Error bounds on the number of promoted electrons in NHCHCHNH

C₂H₄N₂ is the planar all-trans zigzag NH–CH–CH–NH, numbered 1 to 4 in that order. Its chain bonds lie in the yz plane at ±30° to +y, with the even atoms towards +z, and all its angles are 120°, with the zigzag continued by the H on N1 and the H on N4. Its bonds, and their symmetric copies, are N1–C2 = 1.27, C2–C3 = 1.47, N–H = 1.01 and C–H = 1.09 Å. Ĥ is the Coulomb Hamiltonian of 4 π electrons (26 more are frozen) in 4 orbitals: π₁² π₂² of Hartree–Fock (RHF) in cc-pVDZ, and the 2 virtual π combinations closest to the STO-3G space. Its rounded integrals define a finite-basis problem, not the continuum one. Energies are in mEh, with totals counted from E(RHF) = −186.932 Eh. The Fock levels are π₁ −503 (28% each on C2 and C3), π₂ −407 (34% each on N1 and N4), π₃ 181 (28% each on N1 and N4) and π₄ 359 (35% each on C2 and C3). Percentages are uncertified weights of orbitals on atoms and, below, of vectors in excitations i → a of the RHF determinant (only the largest are listed).

ψ is the lowest of 12 ¹Ag states (in C₂h), and A is the number of promoted electrons, the total occupation of the orbitals that RHF leaves empty. Operators are projected on these states. Atomic orbitals are the valence STO-3G functions, projected on the active orbitals and Löwdin-orthogonalized. Enclose ⟨A⟩ in ψ from the means E, a and standard deviations σ, Δ of Ĥ, A in trial states φ: the normalized Møller–Plesset wavefunctions through a given order. A sharp floor under the second level may be used. Bounds are rounded outwards. Widths are taken from the printed bounds; other table entries, intermediate steps and diagnostics use unrounded values.

As an exception, ratios quoted in the text come from the printed numbers. Bounds on sin θ are rounded up, and the worst-case cos θ down.

The one-electron matrix of A has the rounded eigenvalues 0 (×2), 1 (×2). Filling the unrounded ones from either end with 2 pairs gives A₋ = 0 ≤ A ≤ A₊ = 4. The determinant is an eigenstate of A, with Δ = 0, and its σ² = 214² is 43% π₁ π₂ → π₃ π₄, 20% π₂² → π₃² and 15% π₁² → π₃². The second ¹Ag level (29% π₂² → π₃²), rounded down, is β = 308. A verified Cholesky factorization of Ĥ − β plus a rank-one term proves that only ψ lies below it (this step needs the whole matrix, and is not timed below).

Write ψ = φ cos θ + χ sin θ, with χ ⊥ φ. Any admixture of levels above β adds to the spread of φ's energy, so (Temple, Eckart) tan θ ≤ σ/(β − E), which for order 1 is 99.40/(308 + 47.0): at worst, sin θ = 0.2697 and cos θ = 0.9629. If B ⪰ 0 has mean b in φ, Cauchy–Schwarz gives ⟨B⟩ ≥ ⟨ψ|B|φ⟩²/b ≥ (b cos θ − Δ sin θ)²/b for a positive bracket (Weinhold). Here a = 0.046 and Δ = 0.3006. For B = A the bracket is 0.046×0.9629 − 0.3006×0.2697 = −0.037, which adds nothing to A₋. For B = 4 − A the bracket is 3.954×0.9629 − 0.3006×0.2697 = 3.726, so ⟨A⟩ ≤ 4 − 3.726²/3.954 ≈ 0.49.

The same steps for each trial state, with the milliseconds taken to find it, give:
φ | dimension | ms | E | σ | a | Δ | sin θ ≤ | lower | upper
RHF | 1 | <0.1 | 0.0 | 214 | 0.000 | 0 | 0.572 | A₋ | 1.31
order 1 | 9 | 0.1 | −47.0 | 99.4 | 0.046 | 0.301 | 0.270 | A₋ | 0.49
order 2 | 12 | 0.2 | −57.1 | 48.6 | 0.098 | 0.433 | 0.132 | 0.01 | 0.28
order 3 | 12 | 0.2 | −59.3 | 24.6 | 0.129 | 0.494 | 0.0668 | 0.07 | 0.22
order 4 | 12 | 0.3 | −59.9 | 12.5 | 0.144 | 0.522 | 0.0339 | 0.110 | 0.184
order 6 | 12 | 0.4 | −60.0 | 2.96 | 0.153 | 0.540 | 0.00805 | 0.144 | 0.163
order 8 | 12 | 0.5 | −60.0 | 0.636 | 0.1547 | 0.543 | 0.00173 | 0.1528 | 0.1566

Every other configuration has A ≥ 1, so the RHF determinant has a weight of at least 0.8434 in ψ. The width at order 8 is 2.5% of 0.155, the distance from RHF's 0 to the uncertified true 0.155.

Diagonalization (uncertified) gives E₀ = −60.01 and ⟨A⟩ = 0.15474, and locates the slack. For some of the trial states, the table compares the bound on sin θ that an exact E₀ would allow with the true value, and then shows what the error χ is made of and how much it changes ⟨A⟩:
φ | E − E₀ | Eckart's √((E − E₀)/(β − E₀)) | true sin θ | χ | cosine of χ and (A − a)φ | linear term, sin 2θ ⟨χ, Aφ⟩ | ⟨A⟩ − a
order 1 | 13 | 0.19 | 0.13 | 88% doubles | 0.92 | 0.073 | 0.11
order 2 | 2.9 | 0.090 | 0.063 | 76% doubles | 0.89 | 0.048 | 0.057
order 3 | 0.67 | 0.043 | 0.030 | 65% doubles | 0.83 | 0.024 | 0.026
order 4 | 0.16 | 0.021 | 0.014 | 57% doubles | 0.72 | 0.011 | 0.011
order 6 | 0.0086 | 0.0049 | 0.0035 | 62% doubles | 0.36 | 0.0014 | 0.0014

At order 2, the bound on sin θ is 2.1 times the truth: it allows for an error only 368 above E₀, while the root-mean-square excitation is 774.

With order 8's sin θ ≤ 0.00173, other observables are bounded too:
observable | range | RHF | a | Δ | lower | upper
occupation of π₃, the number of electrons in that orbital | [0, 2] | 0 | 0.1003 | 0.397 | 0.0989 | 0.1017
C3–N4 π bond order, ½(u†v + v†u) summed over spin, for their atomic p_x orbitals u and v, averaged over its C₂h images | [−1, 1] | 0.9579 | 0.8873 | 0.294 | 0.8862 | 0.8883

Varying N1–C2, with new orbitals, order 8 gives:
N1–C2 | β − E | σ | sin θ ≤ | range | a | Δ | lower | upper
1.10 Å | 550 | 0.276 | 0.000503 | [0, 4] | 0.08760 | 0.413 | 0.08718 | 0.08802
1.27 Å | 368 | 0.636 | 0.00173 | [0, 4] | 0.1547 | 0.543 | 0.1528 | 0.1566
1.40 Å | 262 | 1.22 | 0.00466 | [0, 4] | 0.234 | 0.657 | 0.228 | 0.241
1.50 Å | 201 | 2.02 | 0.0101 | [0, 4] | 0.319 | 0.752 | 0.304 | 0.335

So ⟨A⟩ rises at each step from 1.10 Å to 1.50 Å.